Order of two Bloch levels at X in a square lattice with plane group p4

A particle in the infinite continuum has H = −∇² + V, with

V = 0.2 C₁ − 0.6 C₂ − 0.3 C₃ + 0.2 C₄
C₁ = cos x + cos y
C₂ = cos x cos y
C₃ = cos 2x + cos 2y
C₄ = cos(2x − y) + cos(x + 2y)

Lengths are in units of a/2π and energies of (2πħ/a)²/2m, for a square of side a. Reciprocal vectors G = (h, j) have integer entries, and |G|² = h² + j².

At Bloch vector k = (1/2, 0), sector A is even under (x, y) → (−x, −y). Sector B is odd under (−x, −y). Bound their lowest levels, E_A and E_B, and Δ = E_B − E_A.

Bounds are rounded outwards (lower ones down, upper ones up). Percentages, and bounds on Δ for this V, come from the printed numbers.

Term by term, V ≥ v = −(0.2×2 + 0.6×1 + 0.3×2 + 0.2×2) = −2.

Sector A has symmetrized waves of kinetic energy 0.25, 1.25, 1.25, …, of which 17 are needed.

function | kinetic energy t | mean square
f₁ = cos(x/2) | 0.25 | 1/2
f₂ = cos(x/2 + y) | 1.25 | 1/2
f₃ = cos(x/2 − y) | 1.25 | 1/2
f₄ = cos(3x/2) | 2.25 | 1/2
f₅ = cos(3x/2 + y) | 3.25 | 1/2
f₆ = cos(3x/2 − y) | 3.25 | 1/2
f₇ = cos(x/2 + 2y) | 4.25 | 1/2
f₈ = cos(x/2 − 2y) | 4.25 | 1/2
f₉ = cos(5x/2) | 6.25 | 1/2
f₁₀ = cos(3x/2 + 2y) | 6.25 | 1/2
f₁₁ = cos(5x/2 + y) | 7.25 | 1/2
f₁₂ = cos(5x/2 − y) | 7.25 | 1/2
f₁₃ = cos(5x/2 + 2y) | 10.25 | 1/2
f₁₄ = cos(3x/2 + 3y) | 11.25 | 1/2
f₁₅ = cos(7x/2) | 12.25 | 1/2
f₁₆ = cos(7x/2 + y) | 13.25 | 1/2
f₁₇ = cos(5x/2 + 3y) | 15.25 | 1/2

C₁f₁ = (1/2) f₁ + (1/2) f₂ + (1/2) f₃ + (1/2) f₄
C₂f₁ = (1/4) f₂ + (1/4) f₃ + (1/4) f₅ + (1/4) f₆
C₃f₁ = (1/2) f₄ + (1/2) f₇ + (1/2) f₈ + (1/2) f₉
C₄f₁ = (1/2) f₆ + (1/2) f₇ + (1/2) f₁₀ + (1/2) f₁₂
Vf₁ = 0.1 f₁ − 0.05 f₂ − 0.05 f₃ − 0.05 f₄ − 0.15 f₅ − 0.05 f₆ − 0.05 f₇ − 0.15 f₈ − 0.15 f₉ + 0.1 f₁₀ + 0.1 f₁₂
C₁f₅ = (1/2) f₂ + (1/2) f₄ + (1/2) f₁₀ + (1/2) f₁₁
C₂f₅ = (1/4) f₁ + (1/4) f₇ + (1/4) f₉ + (1/4) f₁₃
C₃f₅ = (1/2) f₃ + (1/2) f₆ + (1/2) f₁₄ + (1/2) f₁₆
C₄f₅ = (1/2) f₃ + (1/2) f₈ + (1/2) f₁₅ + (1/2) f₁₇
Vf₅ = −0.15 f₁ + 0.1 f₂ − 0.05 f₃ + 0.1 f₄ − 0.15 f₆ − 0.15 f₇ + 0.1 f₈ − 0.15 f₉ + 0.1 f₁₀ + 0.1 f₁₁ − 0.15 f₁₃ − 0.15 f₁₄ + 0.1 f₁₅ − 0.15 f₁₆ + 0.1 f₁₇

So f₁ has energy θ = 0.25 + 0.1 = 0.35, and squared couplings (after normalization) w₂ = 0.05² = 0.0025, w₃ = 0.05² = 0.0025, w₄ = 0.05² = 0.0025, w₅ = 0.15² = 0.0225, w₆ = 0.05² = 0.0025, w₇ = 0.05² = 0.0025, w₈ = 0.15² = 0.0225, w₉ = 0.15² = 0.0225, w₁₀ = 0.1² = 0.01 and w₁₂ = 0.1² = 0.01. Orthogonal to f₁ and f₅, H ≥ t + v ≥ 1.25 − 2 = −0.75. So E = −0.76 is a lower bound if the Schur complement of H − E on f₁ and f₅ is nonnegative. Each other function lowers that by at most the product of its couplings over t + v − E, which leaves 1/2 × [[a, b], [b, c]], with
a = 1.11 − 0.005/0.01 − 0.0025/1.01 − 0.0025/2.01 − 0.025/3.01 − 0.0325/5.01 − 0.01/6.01 ≥ 0.589
c = 4.01 − 0.0125/0.01 − 0.01/1.01 − 0.0225/2.01 − 0.0325/3.01 − 0.0325/5.01 − 0.01/6.01 − 0.0225/9.01 − 0.0225/10.01 − 0.01/11.01 − 0.0225/12.01 − 0.01/14.01 ≥ 2.711
|b| = |−0.15 + 0.0025/0.01 + 0.005/1.01 − 0.0075/2.01 + 0.0075/3.01 − 0.0325/5.01| ≤ 0.098
As a > 0 and ac ≥ b², E_A ≥ −0.76. From above, f₁ + u f₅ has energy (0.35 − 0.3 u + 3.25 u²)/(1 + u²), and u = 0.052 gives E_A ≤ 0.35.

Sector B starts at t = 0.25, 1.25, 1.25, …, of which 15 are needed.

function | t | mean square
g₁ = sin(x/2) | 0.25 | 1/2
g₂ = sin(x/2 + y) | 1.25 | 1/2
g₃ = sin(x/2 − y) | 1.25 | 1/2
g₄ = sin(3x/2) | 2.25 | 1/2
g₅ = sin(3x/2 + y) | 3.25 | 1/2
g₆ = sin(3x/2 − y) | 3.25 | 1/2
g₇ = sin(x/2 + 2y) | 4.25 | 1/2
g₈ = sin(x/2 − 2y) | 4.25 | 1/2
g₉ = sin(5x/2) | 6.25 | 1/2
g₁₀ = sin(3x/2 + 2y) | 6.25 | 1/2
g₁₁ = sin(3x/2 − 2y) | 6.25 | 1/2
g₁₂ = sin(5x/2 + y) | 7.25 | 1/2
g₁₃ = sin(5x/2 − y) | 7.25 | 1/2
g₁₄ = sin(x/2 + 3y) | 9.25 | 1/2
g₁₅ = sin(3x/2 + 3y) | 11.25 | 1/2

C₁g₁ = −(1/2) g₁ + (1/2) g₂ + (1/2) g₃ + (1/2) g₄
C₂g₁ = −(1/4) g₂ − (1/4) g₃ + (1/4) g₅ + (1/4) g₆
C₃g₁ = −(1/2) g₄ + (1/2) g₇ + (1/2) g₈ + (1/2) g₉
C₄g₁ = −(1/2) g₆ − (1/2) g₇ + (1/2) g₁₀ + (1/2) g₁₃
Vg₁ = −0.1 g₁ + 0.25 g₂ + 0.25 g₃ + 0.25 g₄ − 0.15 g₅ − 0.25 g₆ − 0.25 g₇ − 0.15 g₈ − 0.15 g₉ + 0.1 g₁₀ + 0.1 g₁₃
C₁g₂ = (1/2) g₁ − (1/2) g₃ + (1/2) g₅ + (1/2) g₇
C₂g₂ = −(1/4) g₁ + (1/4) g₄ − (1/4) g₈ + (1/4) g₁₀
C₃g₂ = (1/2) g₃ − (1/2) g₆ + (1/2) g₁₂ + (1/2) g₁₄
C₄g₂ = −(1/2) g₂ + (1/2) g₉ − (1/2) g₁₁ + (1/2) g₁₅
Vg₂ = 0.25 g₁ − 0.1 g₂ − 0.25 g₃ − 0.15 g₄ + 0.1 g₅ + 0.15 g₆ + 0.1 g₇ + 0.15 g₈ + 0.1 g₉ − 0.15 g₁₀ − 0.1 g₁₁ − 0.15 g₁₂ − 0.15 g₁₄ + 0.1 g₁₅

Here θ = 0.25 − 0.1 = 0.15, and w₂ = 0.25² = 0.0625, w₃ = 0.25² = 0.0625, w₄ = 0.25² = 0.0625, w₅ = 0.15² = 0.0225, w₆ = 0.25² = 0.0625, w₇ = 0.25² = 0.0625, w₈ = 0.15² = 0.0225, w₉ = 0.15² = 0.0225, w₁₀ = 0.1² = 0.01 and w₁₃ = 0.1² = 0.01. Keeping g₁ and g₂, with E = −0.89 below 1.25 − 2:
a = 1.04 − 0.0625/0.14 − 0.0625/1.14 − 0.085/2.14 − 0.085/3.14 − 0.0325/5.14 − 0.01/6.14 ≥ 0.464
c = 2.04 − 0.0625/0.14 − 0.0225/1.14 − 0.0325/2.14 − 0.0325/3.14 − 0.0425/5.14 − 0.0225/6.14 − 0.0225/8.14 − 0.01/10.14 ≥ 1.532
|b| = |0.25 + 0.0625/0.14 + 0.0375/1.14 + 0.0525/2.14 + 0.0475/3.14 + 0.03/5.14| ≤ 0.775
As a > 0 and ac ≥ b², E_B ≥ −0.89. From above, g₁ + u g₂ has energy (0.15 + 0.5 u + 1.15 u²)/(1 + u²), and u = −0.24 gives E_B ≤ 0.10.

So far −1.24 ≤ Δ ≤ 0.86, which leaves the order open. Now let P project on a sector's n functions of least kinetic energy, listed above or not. Ritz's upper bound ignores the rest. Schur's lower bound keeps the couplings to them, but lowers V to −2 among them. Aronszajn's lowers W = V + 2 ≥ 0 to WP(PWP)⁻¹PW, and also bounds the second level, which Temple's inequality needs.

sector | n | Ritz (upper) | Schur | Aronszajn | Temple | (upper − best lower)/splitting | time
A | 1 | 0.35 | −0.76 | −0.76 | no bound | 240% | 3 ms
A | 3 | 0.35 | 0.19 | 0.20 | no bound | 32% | 3 ms
A | 8 | 0.3280 | 0.3183 | 0.3185 | 0.2832 | 2.1% | 3 ms
A | 19 | 0.321464 | 0.321418 | 0.321419 | 0.320846 | 0.0097% | 4 ms
A | 43 | 0.32142385 | 0.32142382 | 0.32142382 | 0.32142320 | 6.5×10⁻⁶% | 6 ms
B | 1 | 0.15 | −0.89 | −0.82 | no bound | 210% | 2 ms
B | 3 | 0.02 | −0.35 | −0.28 | −1.09 | 65% | 2 ms
B | 8 | −0.118 | −0.148 | −0.146 | −0.246 | 6.1% | 3 ms
B | 19 | −0.13983 | −0.14034 | −0.14032 | −0.14490 | 0.11% | 3 ms
B | 43 | −0.14027373 | −0.14027396 | −0.14027395 | −0.14027910 | 4.8×10⁻⁵% | 5 ms

Hence −0.46169780 ≤ Δ ≤ −0.46169755, and B is lower. Among all the levels at this k (uncertified), E_A is band 2 and E_B is band 1.

First-order perturbation theory gives Δ = −0.2. Second order gives 0.35 − 0.005/1 − 0.0025/2 − 0.025/3 − 0.025/4 − 0.0325/6 − 0.01/7 ≈ 0.32232 for A, which is provably too high, by about 0.19% of |Δ|. For B it gives 0.15 − 0.125/1 − 0.0625/2 − 0.085/3 − 0.085/4 − 0.0325/6 − 0.01/7 ≈ −0.06268, which is provably too high, by about 17% of |Δ|.

By Hellmann–Feynman, ⟨C⟩ is a level's slope in that term's amplitude. The means in the converged states are uncertified, and the last column is proved.

term | mean in f₁ | in state A | in g₁ | in state B | Δ without the term
C₁ | 1/2 | 0.63 | −1/2 | −1.26 | [−0.0708, −0.0707]
C₂ | 0 | 0.09 | 0 | 0.42 | [−0.256, −0.255]
C₃ | 0 | 0.11 | 0 | 0.46 | [−0.359, −0.358]
C₄ | 0 | 0.02 | 0 | −0.35 | [−0.388, −0.387]